Random pinning in a harmonic ABAB chain: the zero-point energy

Atoms of mass 1 (A) and 3 (B) on the infinite ABAB chain (sites of two types alternate) have one displacement x each. An A site (1/2 of all) has 2 neighbours, and a B site has 2 neighbours. A bond costs ½K(x_i − x_j)², with K = 1, and each B site has a tether ½x². Independently, with probability 1/2, each tether has its stiffness multiplied by 9.
Bound the quantum ground-state energy per atom, e, with ħ = 1.

Bounds and ranges, including those in percent, are rounded outwards (lower ends down, upper ends up). Gaps and other percentages come from the printed bounds.

Let ξ = 1 or 9 be the factor on a tether's stiffness, so that ξ_k = ⟨ξᵏ⟩ = 5, 41, 365, 3281. With D the force-constant matrix in mass-weighted coordinates, e = ½ tr √D per atom. This is 0.573503 to 0.573504 if every ξ = 1, and 0.822596 to 0.822597 if every ξ = 9. It is jointly concave in the ξ's and, as a trace norm, jointly convex in their square roots. By Jensen's inequality, the uniform crystal with ξ = 5 gives e ≤ 0.7214, and that with ξ = 4 = ⟨√ξ⟩² gives e ≥ 0.6910. Raising one ξ lowers D^(−1/2), and with it the slope of e in any other, so e is also concave in the probability. Two pure domains thus give e ≥ 1/2 × 0.573503 + 1/2 × 0.822596 ≥ 0.6980.

At most μ₀ = 1 mode per atom can have ω > 0. The moments μ_k = tr Dᵏ per atom are sums over closed walks on the atoms. Staying has the weight 2/m on A and (2 + ξ)/m on B, and stepping along a bond −K/m. Using one tether j times brings a factor ξ_j:
μ₁ = 4/3 + (1/6)ξ₁ = 13/6
μ₂ = 26/9 + (2/9)ξ₁ + (1/18)ξ₂ = 113/18
μ₃ = 184/27 + (5/9)ξ₁ + (1/9)ξ₂ + (1/54)ξ₃ = 1129/54
μ₄ = 1334/81 + (136/81)ξ₁ + (8/27)ξ₂ + (4/81)ξ₃ + (1/162)ξ₄ = 12197/162

Now 2e sums ω over the modes, and μ_k sums ω²ᵏ. By Hölder's inequality, e ≤ ½√(μ₀μ₁) ≤ 0.7360 and e ≥ ½√(μ₁³/μ₂) ≥ 0.6364. Polynomials that are nonnegative for ω ≥ 0 and have no odd power beyond ω, summed over the modes, do better:
(ω − 1)²(ω − 2)²(ω² + 6ω + 11) = ω⁶ − 12ω⁴ + 75ω² − 108ω + 44 ≥ 0, so 216e ≤ 44μ₀ + 75μ₁ − 12μ₂ + μ₃, or e ≤ 0.7041.
ω(ω − 1.5)²(ω − 2)²(244ω³ + 1708ω² + 4309ω + 4116) = 244ω⁸ − 3194ω⁶ + 16155.25ω⁴ − 47655ω² + 37044ω ≥ 0, so 74088e ≥ 47655μ₁ − 16155.25μ₂ + 3194μ₃ − 244μ₄, or e ≥ 0.6781.

Such polynomials with n double roots need the moments up to μ_2n, and the best roots are Gauss nodes. The moments are exact, from an expansion in the fluctuations of ξ with the listed number of terms.
n | μ_2n/μ_(2n−1) | terms | e ≥ | e ≤ | gap/upper bound | seconds from n − 1 to n
2 | 3.60 | 15 | 0.6823 | 0.7036 | 3.0% | 0.001
3 | 3.88 | 27 | 0.6945 | 0.6990 | 0.64% | 0.001
4 | 3.98 | 45 | 0.69729 | 0.69857 | 0.18% | 0.001
5 | 4.03 | 73 | 0.69804 | 0.69849 | 0.064% | 0.002
6 | 4.05 | 112 | 0.698321 | 0.698449 | 0.018% | 0.002
8 | 4.07 | 244 | 0.698426 | 0.698442 | 0.0023% | 0.002
9 | 4.08 | 356 | 0.698436 | 0.698442 | 0.00086% | 0.003
In all, 0.698436 ≤ e ≤ 0.698442.

The random mixture lies 0.055% to 0.057% above two pure domains. At other probabilities, with n = 15:
probability | μ₁ | μ₂ | e ≥ | e ≤ | excess over domains
0.1 | 49/30 | 341/90 | 0.598556 | 0.598557 | 0.023% to 0.025%
0.25 | 11/6 | 85/18 | 0.636073 | 0.636074 | 0.046% to 0.047%
0.75 | 2.5 | 47/6 | 0.760612 | 0.760613 | 0.037% to 0.039%
0.9 | 2.7 | 263/30 | 0.797825 | 0.797826 | 0.017% to 0.018%